A one-dimensional atom A₃BC with contact forces

The real line holds three bosons A of mass 5 and charge −1, one particle B of mass 1 and charge −1 and a fixed centre C of charge 4. H = Σpᵢ²/2mᵢ + Σgᵢⱼδ(xᵢ − xⱼ) over ten pairs (ħ = 1), with the charges' products g(AA) = 1, g(AB) = 1, g(AC) = −4 and g(BC) = −4. Is A₃BC stable, and where is the bottom E of its spectrum?

Decimal bounds, including those on the margin of stability, are rounded outwards (lower ones down, upper ones up). Percentages come from the printed bounds.

A pair of reduced mass μ has the cusp exp(−κ|x|), with κ = −μg: κ(AA) = −1 × 5/2 = −5/2, κ(AB) = −1 × 5/6 = −5/6, κ(AC) = 4 × 5 = 20 and κ(BC) = 4 × 1 = 4. So AC is bound at −½ × 20 × 4 = −40 and BC is bound at −½ × 4 × 4 = −8.

Share each particle's kinetic energy equally among its attractive pairs (one for A, one for B), which then have reduced masses μ(AC) = 5 and μ(BC) = 1. Dropping the AA and AB repulsion leaves E ≥ −Σμg²/2 = −128.

Barta: E is at least the least Hψ/ψ of any positive ψ. The product ψ of the ten cusps cancels every δ, and decays in each gap at the rate a = Σκ of the pairs spanning it. With vᵢ = −∂ᵢ ln ψ/mᵢ, the ten orderings up to reflection have
ordering | a | v | Hψ/ψ = −Σ½mv² | probability
AAABC | 85/6, 100/3, 115/2, 64 | −17/6, −23/6, −29/6, −13/2, 0 | −409/3 | 0.0027
AAACB | 85/6, 100/3, 115/2, 3/2 | −17/6, −23/6, −29/6, 0, 3/2 | −349/3 | 0.1136
AABAC | 85/6, 100/3, 229/6, 64 | −17/6, −23/6, −29/6, −31/6, 0 | −1217/9 | 0.0040
AABCA | 85/6, 100/3, 229/6, 85/6 | −17/6, −23/6, −29/6, 0, 17/6 | −797/9 | 0.0181
AACAB | 85/6, 100/3, 52/3, 3/2 | −17/6, −23/6, 0, 19/6, 3/2 | −83 | 0.3770
AACBA | 85/6, 100/3, 52/3, 85/6 | −17/6, −23/6, 0, 19/6, 17/6 | −737/9 | 0.0399
ABAAC | 85/6, 52/3, 229/6, 64 | −17/6, −19/6, −25/6, −31/6, 0 | −1217/9 | 0.0077
ABACA | 85/6, 52/3, 229/6, 85/6 | −17/6, −19/6, −25/6, 0, 17/6 | −797/9 | 0.0349
ACAAB | 85/6, 229/6, 52/3, 3/2 | −17/6, 0, 25/6, 19/6, 3/2 | −269/3 | 0.3292
BAAAC | 3/2, 52/3, 229/6, 64 | −3/2, −19/6, −25/6, −31/6, 0 | −409/3 | 0.0729
The least value, in AAABC and BAAAC, proves E ≥ −409/3 ≥ −136.3334. The probabilities go as 1/Πa, and averaging with their unrounded values gives E ≤ −93.8740.

The v need not be a gradient. Squaring ∂ᵢ + mᵢvᵢ proves E ≥ −max Σ½mv² whenever the separation speeds of two neighbours, before and after their exchange, add up to at least −2g: −2 for AA, −2 for AB, 8 for AC and 8 for BC. The centre C keeps v = 0. The optimum rounds to this, with v reversed and negated in mirror images.
ordering | v | Σ½mv²
AAABC | −2.05, −3.05, −4.05, −6.36, 0 | 94.99355
AAACB | −2.44, −3.44, −4.44, 0, 1.64 | 95.0968
AABAC | −2.14, −3.14, −4.7, −4.39, 0 | 95.32325
AABCA | −2.65, −3.65, −4.84, 0, 3.61 | 95.15555
AACAB | −2.99, −3.99, 0, 3.56, 1.54 | 95.0203
AACBA | −3.07, −4.07, 0, 3.16, 3.18 | 95.2483
ABAAC | −2.29, −2.97, −3.41, −4.41, 0 | 95.2112
ABACA | −2.77, −3.12, −3.93, 0, 3.59 | 94.88195
ACAAB | −3.55, 0, 4.01, 3.01, 1.36 | 95.28155
BAAAC | −1.13, −2.45, −3.45, −4.45, 0 | 94.9072
In AACAB, for instance, AA has 2 × (−1) = −2, AC has 3.99 + 4.01 = 8 with ACAAB, CA has 3.56 + 4.44 = 8 with AAACB and AB has −2.02 + 0.02 = −2 with AACBA. Hence E ≥ −95.32325.

For an upper bound, let the rate in a gap depend freely on the two groups that it separates: a = 15.3 for A–A₂BC, 1.5 for B–A₃C, 60.5 for C–A₃B, 34.2 for A₂–ABC, 17.9 for AB–A₂C, 37.8 for AC–A₂B and 56.2 for BC–A₃.
ordering | probability, rounded to sum to 1 | v | Σ½mv² | contacts Σga
AAABC | 0.0029 | −3.06, −3.78, −4.4, −4.3, 0 | 116.8 | 15.3 + 34.2 + 56.2 − 242 = −136.3
AAACB | 0.1168 | −3.06, −3.78, −4.4, 0, 1.5 | 108.7 | 15.3 + 34.2 − 224.8 − 6 = −181.3
AABAC | 0.0043 | −3.06, −3.78, −3.6, −4.54, 0 | 117.1 | 15.3 + 34.2 + 37.8 − 242 = −154.7
AABCA | 0.0170 | −3.06, −3.78, −3.6, 0, 3.06 | 89.02 | 15.3 + 34.2 − 151.2 − 61.2 = −162.9
AACAB | 0.3667 | −3.06, −3.78, 0, 3.28, 1.5 | 87.15 | 15.3 − 136.8 − 71.6 + 1.5 = −191.6
AACBA | 0.0360 | −3.06, −3.78, 0, 2.6, 3.06 | 85.92 | 15.3 − 136.8 − 71.6 + 15.3 = −177.8
ABAAC | 0.0082 | −3.06, −2.6, −3.98, −4.54, 0 | 117.9 | 15.3 + 17.9 + 37.8 − 242 = −171
ABACA | 0.0325 | −3.06, −2.6, −3.98, 0, 3.06 | 89.80 | 15.3 + 17.9 − 151.2 − 61.2 = −179.2
ACAAB | 0.3317 | −3.06, 0, 3.98, 3.28, 1.5 | 91.03 | −61.2 − 151.2 + 17.9 + 1.5 = −193
BAAAC | 0.0839 | −1.5, −3.28, −3.98, −4.54, 0 | 119.2 | 1.5 + 17.9 + 37.8 − 242 = −184.8
The unrounded entries give E ≤ −94.2390, and sums of 3, 8 and 24 such functions, with identical particles told apart and then symmetrized, give −94.3696, −94.4634 and −94.5615 (2.7 s).

Against E ≤ −94.5615, relative gaps are 35% for shared kinetic energy, 44% for Barta and 0.58% for the unrounded v, whose bound is −95.1115 (20 ms). Dropping the AA repulsion lowers that to −120.929. Dropping the AB repulsion lowers that to −102.030. Uncertified, the optimum's multipliers (and the trial state) give probability 0.338 (0.354) to AACAB, 0.324 (0.332) to ACAAB and 0.127 (0.118) to AAACB, the trial state's three likeliest orderings, while ⟨δ⟩ is 7.24 (7.61) for AA, 1.31 (1.34) for AB, 17.43 (17.46) for AC and 1.66 (1.66) for BC.

The same bound on the fragments gives thresholds of at least −94.0734 for B + A₃C, at least −73.6320 for A + A₂BC, at least −70.9389 for AB + A₂C, at least −45.0253 for A₂ + ABC, −40 for AC + A₂B, −8 for BC + A₃ and 0 for C + A₃B. So A₃BC is stable, by at least 0.4881, or about 0.52% of |E|.